A one-dimensional cluster A₂B with contact forces

The real line holds two bosons A of mass 5 and one particle B of mass 1. H = Σpᵢ²/2mᵢ + Σgᵢⱼδ(xᵢ − xⱼ) over three pairs (ħ = 1), where g(AA) = −1 and g(AB) = −2. Is A₂B stable, and where is the bottom E of its spectrum?

Decimal bounds, including those on the margin of stability, are rounded outwards (lower ones down, upper ones up). Percentages come from the printed bounds.

A pair of reduced mass μ has the cusp exp(−κ|x|), with κ = −μg: κ(AA) = 1 × 5/2 = 5/2 and κ(AB) = 2 × 5/6 = 5/3. So A₂ is bound at −½ × 5/2 × 1 = −5/4 and AB is bound at −½ × 5/3 × 2 = −5/3.

Hall–Post: the internal kinetic energy is the sum of the pairs' relative ones with weights (mᵢ + mⱼ)/11, and each weight divides that pair's energy. That gives E ≥ −(5/4)/(10/11) − 2 × (5/3)/(6/11) = −539/72 ≥ −7.4862.

Barta: E is at least the least Hψ/ψ of any positive ψ. The product ψ of the three cusps cancels every δ, and decays in each gap at the rate a = Σκ of the pairs spanning it. With vᵢ = −∂ᵢ ln ψ/mᵢ, the two orderings up to reflection have
ordering | a | v | Hψ/ψ = −Σ½mv² | probability
AAB | 25/6, 10/3 | −5/6, 1/6, 10/3 | −125/72 − 5/72 − 50/9 = −265/36 | 5/7
ABA | 25/6, 25/6 | −5/6, 0, 5/6 | −125/72 − 125/72 = −125/36 | 2/7
The least value, in AAB, proves E ≥ −265/36 ≥ −7.3612. The probabilities go as 1/Πa, halved for ABA with no separate mirror image, and averaging gives E ≤ −25/4 = −6.2500.

The v need not be a gradient. Squaring ∂ᵢ + mᵢvᵢ proves E ≥ −max Σ½mv² whenever the separation speeds of two neighbours, before and after their exchange, add up to at least −2g: 2 for AA and 4 for AB. The optimum rounds to this, with v reversed and negated in mirror images.
ordering | v | Σ½mv²
AAB | −0.81, 0.19, 3.06 | 6.4123
ABA | −1.13, 0, 1.13 | 6.3845
In AAB, for instance, AA has 2 × 1 = 2 and AB has 2.87 + 1.13 = 4 with ABA. Hence E ≥ −6.4123.

For an upper bound, let the rate in a gap depend freely on the two groups that it separates: a = 4.5 for A–AB and 3.1 for B–A₂.
ordering | probability | v | Σ½mv² | contacts Σga
AAB | 0.7438 | −0.9, 0.28, 3.1 | 7.026 | −4.5 − 6.2 = −10.7
ABA | 0.2562 | −0.9, 0, 0.9 | 4.050 | −9 − 9 = −18
The unrounded entries give E ≤ −6.3066, and sums of 3, 8 and 24 such functions, with identical particles told apart and then symmetrized, give −6.3239, −6.3326 and −6.3340 (0.66 s).

Against E ≤ −6.3340, relative gaps are 18% for Hall–Post, 16% for Barta and 1.1% for the unrounded v, whose bound is −6.4064 (6 ms). Uncertified, the optimum's multipliers (and the trial state) give probability 0.787 (0.755) to AAB and 0.213 (0.245) to ABA, while ⟨δ⟩ is 3.17 (3.29) for AA and 2.41 (2.34) for AB.

Thresholds are −5/3 for A + AB and −5/4 for B + A₂. So A₂B is stable, by at least 4.6673 and at most 4.7398, against A + AB.